Delsarte–Yudin bounds for 40 particles on the sphere S³ with the long-range repulsion −r³

N = 40 classical particles lie on the unit sphere in ℝ⁴, and r is the chord between two. The energy E sums −r³ over all 780 pairs, and E₀ is its minimum. Particles may coincide.

Bounds are rounded outwards (lower ones down, upper ones up) after allowing for numerical error, which can move even a round value. Gaps and the slack on the trial come from the printed bounds.

With t = x·y = 1 − r²/2, a pair has f(t) = −(2 − 2t)^(3/2). The zonal polynomials of S³ are P₁ = t, P₂ = (4t² − 1)/3, P₃ = 2t³ − t, P₄ = (16t⁴ − 12t² + 1)/5, P₅ = (16t⁵ − 16t³ + 3t)/3, … By the addition theorem, each structure factor S_k = 1 + (1/20) Σ_pairs P_k(t) is a sum of squares. For h = Σ c_k P_k,
E = 800 c₀ − 20 h(1) + Σ_pairs (f − h) + 20 Σ_(k≥1) c_k S_k,
so E₀ ≥ 800 c₀ − 20 h(1) if h ≤ f and c₁, c₂, … ≥ 0. Numerically f = −3.10 + 4.14 P₁ − 0.847 P₂ − 0.116 P₃ − 0.0362 P₄ − 0.0153 P₅ − 0.00768 P₆ + … The negative P₂ term rules out h = f.

Linear programs find h, and interval arithmetic proves h ≤ f. The dual optimum (uncertified) gives a particle w partners at each contact point t, and its first negative S_k shows the least degree worth trying next.
degree | t (w) with w ≥ 0.01 | f(t) | lower bound | next S_k ≤ −0.002 (k ≤ 20) | seconds
1 | −1 (20), 1 (19) | −8, 0 | −3200.00001 | – | 0.02

The best of 300 descents puts the particles on 2 sites, to within r = 0.02: 2 sites holding 20. Pairs of sites lie at t = −1 (×1). Its S_k start 0, 40, 0, 40, 0, 40. Its verified energy gives −3200.00001 ≤ E₀ ≤ −3199.99999. Random positions average −2421.3, so the correlation energy (the amount that the upper bound saves) is 778.7. Relative to the correlation energy, the gap is under 0.0001% at degree 1.

A short certificate is exactly
h = −4.0001 + 4 P₁,
with h ≤ f proved on 17 subintervals. It has h(1) = −0.0001 against f(1) = 0, so E₀ ≥ −3200.0780. Its slack on the trial is 0.0780. From unrounded values, the S_k supply under 0.1% of that. The table shares out the rest, assigning the trial's pairs to the nearest local minimum of f − h.
t | P₁ | f | h | pairs | share of slack
−1 | −1 | −8.0000 | −8.0001 | 400 | 51.3%
1 | 1 | 0 | −0.0001 | 380 | 48.7%

The same h gives E₀ ≥ −2.00005N² + 0.00005N for every N.
N | lower | trial's sites × occupancy | upper
38 | −2888.0703 | 2×19 | −2887.9999
39 | −3042.08 | 1×20 + 1×19 | −3039.99
40 | −3200.0780 | 2×20 | −3199.99999
41 | −3362.09 | 1×21 + 1×20 | −3359.99
42 | −3528.0861 | 2×21 | −3527.9999

Must particles come close? If all pairs have r ≥ r₀, h ≤ f is only needed there, and degree 20 gives E ≥ −3199.548 for r₀ = 0.02. That exceeds the upper bound, so every ground state has a pair with r < 0.02.